Random isotopes in a harmonic honeycomb lattice: the zero-point energy

Atoms of mass 1 on an infinite honeycomb lattice move in two dimensions. A spring along the unit vector d costs ½K(d·(x_i − x_j))², with K = 2 to first neighbours (3/2 springs per atom) and K = 1 to second neighbours (3 springs per atom). Independently, with probability 1/4, each atom has its mass multiplied by 4.
Bound the quantum ground-state energy per atom, e, with ħ = 1.

Bounds and ranges, including those in percent, are rounded outwards (lower ends down, upper ends up). Gaps and other percentages come from the printed bounds.

Let ξ = 1 or 1/4 be the factor on an atom's inverse mass, so that ξ_k = ⟨ξᵏ⟩ = 13/16, 49/64, 193/256, 769/1024. With D the force-constant matrix in mass-weighted coordinates, e = ½ tr √D per atom. This is 2.33527 to 2.33549 if every ξ = 1, and 1.16763 to 1.16775 if every ξ = 1/4. It is jointly concave in the ξ's and, as a trace norm, jointly convex in their square roots. By Jensen's inequality, the uniform crystal with ξ = 13/16 gives e ≤ 2.1052, and that with ξ = 49/64 = ⟨√ξ⟩² gives e ≥ 2.0433. The latter is also the energy of two pure domains, up to rounding.

At most μ₀ = 2 modes per atom can have ω > 0. The moments μ_k = tr Dᵏ per atom are sums over closed walks on the atoms. Staying has the matrix weight Σ K ddᵀ/m, and stepping along a spring −K ddᵀ/m. Using one atom j times brings a factor ξ_j:
μ₁ = 12ξ₁ = 39/4
μ₂ = 72ξ₂ + 18ξ₁² = 8577/128
μ₃ = 432ξ₃ + 324ξ₁ξ₂ − (51/2)ξ₁³ = 4207089/8192
μ₄ = 2592ξ₄ + 2592ξ₁ξ₃ + 1350ξ₂² − 396ξ₁²ξ₂ + (75/2)ξ₁⁴ ≈ 4141.795

Now 2e sums ω over the modes, and μ_k sums ω²ᵏ. By Hölder's inequality, e ≤ ½√(μ₀μ₁) ≤ 2.2080 and e ≥ ½√(μ₁³/μ₂) ≥ 1.8595. Polynomials that are nonnegative for ω ≥ 0 and have no odd power beyond ω, summed over the modes, do better:
(ω − 1.5)²(ω − 3)²(ω² + 9ω + 24.75) = ω⁶ − 27ω⁴ + 379.6875ω² − 820.125ω + 501.1875 ≥ 0, so 1640.25e ≤ 501.1875μ₀ + 379.6875μ₁ − 27μ₂ + μ₃, or e ≤ 2.0782.
ω(ω − 2)²(ω − 3)²(31ω³ + 310ω² + 1111ω + 1500) = 31ω⁸ − 842ω⁶ + 8623ω⁴ − 50004ω² + 54000ω ≥ 0, so 108000e ≥ 50004μ₁ − 8623μ₂ + 842μ₃ − 31μ₄, or e ≥ 1.9791.

Such polynomials with n double roots need the moments up to μ_2n, and the best roots are Gauss nodes. The moments are exact, from an expansion in the fluctuations of ξ with the listed number of terms.
n | μ_2n/μ_(2n−1) | terms | e ≥ | e ≤ | gap/upper bound | seconds from n − 1 to n
2 | 8.06 | 3156 | 1.985 | 2.074 | 4.3% | 0.009
3 | 8.52 | 30564 | 2.022 | 2.057 | 1.7% | 0.07
4 | 8.80 | 266712 | 2.0356 | 2.0522 | 0.81% | 0.7
5 | 9.00 | 2233068 | 2.0411 | 2.0503 | 0.45% | 8
The moments haven't caught up with the lower bound from uniform crystals, and 2.0433 ≤ e ≤ 2.0503.

The random mixture lies at most 0.34% above two pure domains. At other probabilities, with n = 4 or the domains for the lower bound:
probability | μ₁ | μ₂ | e ≥ | e ≤ | excess over domains
0.1 | 11.1 | 80.65125 | 2.2185 (domains) | 2.2242 | at most 0.26%
0.5 | 7.5 | 45.28125 | 1.7514 (domains) | 1.7624 | at most 0.63%
0.75 | 5.25 | 24.820 | 1.4595 (domains) | 1.4685 | at most 0.62%
0.9 | 3.9 | 13.15125 | 1.2843 (domains) | 1.2908 | at most 0.50%